Ground state of 6 logarithmic charges on the half-line x > −3 beside 2 fixed charges

6 classical unit charges move on the half-line x > −3, with the pair energy −ln|x − x′|. Each also has the energy U(x) = x − 5 ln|x + 3| − 5 ln|x|, from a uniform field, a charge 5 fixed at −3 and a charge 5 fixed at 0. Find the lowest energy E₀, and how many charges lie on each side of 0.

Bounds, including the cost of any other n, are rounded outwards (lower ones down, upper ones up). Gaps come from the printed bounds.

With the order fixed, and the number n of charges left of 0, every term is convex, so the energy lies above its tangent plane and a stationary point is that sector's minimum. Following Stieltjes, let y = Π(x − x_i). The force on x_i from the other mobile charges is y″/(2y′), and must equal U′ = 1 − 5/(x + 3) − 5/x. So (x² + 3x)y″ + (−2x² + 14x + 30)y′ vanishes at all 6 zeros of y, and is a multiple of y. The leading power fixes the factor as −12x + λ, with λ still free.

Moving −12xy to the left leaves a tridiagonal eigenvalue problem for λ:
1 ↦ 12x
x ↦ 10x² + 14x + 30
x² ↦ 8x³ + 30x² + 66x
x³ ↦ 6x⁴ + 48x³ + 108x²
x⁴ ↦ 4x⁵ + 68x⁴ + 156x³
x⁵ ↦ 2x⁶ + 90x⁵ + 210x⁴
x⁶ ↦ 114x⁶ + 270x⁵
The leading minors of λ minus this matrix, by the three-term recursion, are
λ
λ² − 14λ − 360
λ³ − 44λ² − 600λ + 10800
λ⁴ − 92λ³ + 648λ² + 51696λ − 207360
λ⁵ − 160λ⁴ + 5968λ³ + 48816λ² − 3161088λ + 3991680
λ⁶ − 250λ⁵ + 19528λ⁴ − 411024λ³ − 8098848λ² + 245064960λ − 185068800
λ⁷ − 364λ⁶ + 47488λ⁵ − 2550816λ⁴ + 35535168λ³ + 1141972992λ² − 26415486720λ + 18942336000

The last has 7 real roots. Each gives a y with a different n, as isolating its zeros in interval arithmetic shows, so every sector is covered. Σx and E use the unrounded zeros.
λ | Σx | zeros | n | E, at least
−21.2 | 67.6 | 4.116, 6.407, 8.975, 11.979, 15.639, 20.484 | 0 | −106.066264
0.741 | 56.629 | −1.808, 5.201, 7.927, 11.006, 14.713, 19.591 | 1 | −102.6133
23.927 | 45.037 | −2.063, −1.439, 6.542, 9.819, 13.62, 18.558 | 2 | −95.0903
48.643 | 32.679 | −2.222, −1.725, −1.173, 8.217, 12.261, 17.32 | 3 | −83.5142
75.074 | 19.463 | −2.337, −1.917, −1.463, −0.972, 10.394, 15.758 | 4 | −67.7692
103.332 | 5.334 | −2.424, −2.061, −1.669, −1.253, −0.817, 13.559 | 5 | −47.6493
133.484 | −9.742 | −2.494, −2.175, −1.83, −1.463, −1.083, −0.697 | 6 | −22.8340
Each sector attains its E, so −106.066264 ≤ E₀ ≤ −106.066263, with n = 0. Any other n costs at least 3.4 more. For n = 0, y ≈ x⁶ − 67.60x⁵ + 1812x⁴ − 24569x³ + 177200x² − 641900x + 908300.

Cluster bounds, for comparison. Averaging over all subsets of m charges, E is 30/(m(m − 1)) times the mean energy of a subset in the weaker field tU, with t = (m − 1)/5. The same equation gives a subset's minimum. The last column is the gap per pair, relative to the unit coupling.
m | t | best positions | minimum | factor | lower bound | gap
2 | 1/5 | 5.708, 16.813 | −7.61780 | 15 | −114.267 | 55%
3 | 2/5 | 4.938, 10.405, 18.449 | −22.04481 | 5 | −110.225 | 28%
4 | 3/5 | 4.542, 8.227, 12.906, 19.387 | −43.28417 | 5/2 | −108.211 | 14%
5 | 4/5 | 4.292, 7.103, 10.411, 14.506, 20.02 | −71.29915 | 3/2 | −106.949 | 5.9%